Positive kernels for the spin-½ chain with Ising couplings 1/r³ and short-range XX bonds

Each site n ∈ ℤ has a spin Sₙ of length ½ (ħ = 1), and

H = Σₙ Σᵣ J(r) SᶻₙSᶻₙ₊ᵣ + Σₙ [2 (SˣₙSˣₙ₊₁ + SʸₙSʸₙ₊₁)],

with J(r) = 1/r³ for every r ≥ 1. Bound the ground-state energy per site, e, with no cut-off on the range.

Bounds are rounded outwards (lower ones down, upper ones up), and each term of a lower bound, such as the self-energy, is rounded down. Gaps and percentages come from the printed numbers.

For a block of ℓ adjacent spins with total spin T, let Q(ℓ) = (Tᶻ)² ≥ 0. Summed over positions, it holds each pair at distance r < ℓ with weight 2(ℓ − r), and each (Sᶻₙ)² with weight ℓ. Since J = 1, 1/8, 1/27, 1/64, 1/125, 1/216, … is convex, the numbers a(ℓ) = [J(ℓ − 1) − 2J(ℓ) + J(ℓ + 1)]/2 are positive: a(4) ≈ 0.00689, a(5) ≈ 0.00213, a(6) ≈ 0.000828, a(7) ≈ 0.000376, …. Per site, the sum of a(ℓ)Q(ℓ) over ℓ ≥ 4 is ½G(0) (Sᶻₙ)² + Σᵣ G(r) SᶻₙSᶻₙ₊ᵣ, where G equals J for r ≥ 3 and continues inwards along a straight line, G(2) = 101/1728, G(1) = 23/288 and G(0) = 175/1728. G is called a positive kernel because this operator is nonnegative. Odd blocks have half-integer spin and Q ≥ 1/4, so it is even at least (1/4)[a(5) + a(7) + …] ≥ 0.0006.

Taking that operator out of H leaves J − G = 265/288 at r = 1 and 115/1728 at r = 2, the short-range terms, and the self-energy −(175/3456) (Sᶻₙ)² = −175/13824. Apart from that constant, this is the sum of the translates of

K = (265/576) (Sᶻ₁Sᶻ₂ + Sᶻ₂Sᶻ₃) + (115/1728) Sᶻ₁Sᶻ₃ + Sˣ₁Sˣ₂ + Sʸ₁Sʸ₂ + Sˣ₂Sˣ₃ + Sʸ₂Sʸ₃,

and so at least K's lowest level per site. The sectors of K begin at −0.82894 for total Sᶻ = ±½ (3 states) and 1705/6912 ≈ 0.247 for ±3/2 (1). So e ≥ −0.829 − 0.0127 + 0.0006 = −0.8411.

A matrix-product state of bond dimension 24, with blocks of over 49 spins bounded piecewise by Cauchy–Schwarz, gives e ≤ −0.747. It has ⟨Q(4)⟩ = 0.32, ⟨Q(5)⟩ = 0.34, ⟨Q(6)⟩ = 0.35, ⟨Q(7)⟩ = 0.37 and ⟨Q(12)⟩ = 0.40. Its Σ a(ℓ)[⟨Q(ℓ)⟩ − min Q(ℓ)] over 4 ≤ ℓ ≤ 49 is 0.0028, which is 3% of the gap from −0.747 down to −0.8411.

Using only blocks with ℓ ≥ 6 gives G(0), …, G(4) ≈ 0.0249, 0.0215, 0.0181, 0.0147, 0.01137, so J − G ≈ 0.9785, 0.1069, 0.0223, 0.0043. Sharing each remaining term unevenly among its copies on five spins gives

K = 0.25 Sᶻ₁Sᶻ₂ + 0.23925 Sᶻ₂Sᶻ₃ + 0.23925 Sᶻ₃Sᶻ₄ + 0.25 Sᶻ₄Sᶻ₅ + 0.1069 Sᶻ₂Sᶻ₄ + 0.01115 Sᶻ₁Sᶻ₄ + 0.01115 Sᶻ₂Sᶻ₅ + 0.0043 Sᶻ₁Sᶻ₅ + 0.25 (Sˣ₁Sˣ₂ + Sʸ₁Sʸ₂) + 0.75 (Sˣ₂Sˣ₃ + Sʸ₂Sʸ₃) + 0.75 (Sˣ₃Sˣ₄ + Sʸ₃Sʸ₄) + 0.25 (Sˣ₄Sˣ₅ + Sʸ₄Sʸ₅).

The sectors of K begin at −0.7859 for total Sᶻ = ±½, −0.537 for ±3/2 and 0.278 for ±5/2. So e ≥ −0.7859 − 0.0032 (self-energy) + 0.0001 (odd blocks) − 0.0001 (rounding of the couplings) = −0.7891.

Below, couplings that fit in a cluster are bounded by minimizing over density matrices with equal left and right marginals. The longer ones are each set to their least value, −0.25 J(r), or absorbed in a kernel that equals J at those distances. It is the straight line, or an optimized one that may hold any squares of weighted sums of 25 adjacent spins and reweight the odd blocks. A gap is the distance to −0.747 as a fraction of |e| ≈ 0.747.

spins | ΣJ beyond the cluster | bond by bond | gap | straight line | gap | optimized | gap | its time
3 | 0.077 | −0.858 | 15% | −0.841 | 13% | −0.841 | 13% | 0.1 s
4 | 0.040 | −0.854 | 14% | −0.841 | 13% | −0.841 | 13% | 0.2 s
5 | 0.024 | −0.793 | 6.2% | −0.788 | 5.5% | −0.788 | 5.5% | 0.2 s
6 | 0.016 | −0.793 | 6.2% | −0.788 | 5.5% | −0.788 | 5.5% | 0.3 s
7 | 0.012 | −0.773 | 3.5% | −0.770 | 3.1% | −0.770 | 3.1% | 0.5 s
8 | 0.0088 | −0.773 | 3.5% | −0.770 | 3.1% | −0.770 | 3.1% | 3 s

Altogether −0.770 ≤ e ≤ −0.747. The lower bound comes from the table's optimized entry for seven spins, by a separate certificate that is not printed. On eight spins the optimized kernel leaves a gap of 0.023, 1.1 times smaller than the 0.026 from bounding far bonds one by one. The kernels there, and the uncertified means of SᶻₙSᶻₙ₊ᵣ, are:

r | J | straight-line G | optimized G | mean with the optimized G | in the trial state
0 | – | 0.0066 | 0.0078 | – | –
1 | 1.0 | 0.0060 | 0.0074 | −0.126 | −0.122
2 | 0.13 | 0.0054 | 0.0069 | 0.024 | 0.022
3 | 0.037 | 0.0049 | 0.0062 | −0.031 | −0.021
4 | 0.016 | 0.0043 | 0.0053 | 0.015 | 0.009
5 | 0.0080 | 0.0037 | 0.0044 | −0.031 | −0.009
6 | 0.0046 | 0.0031 | 0.0036 | 0.024 | 0.005
7 | 0.0029 | 0.0025 | 0.0028 | −0.126 | −0.006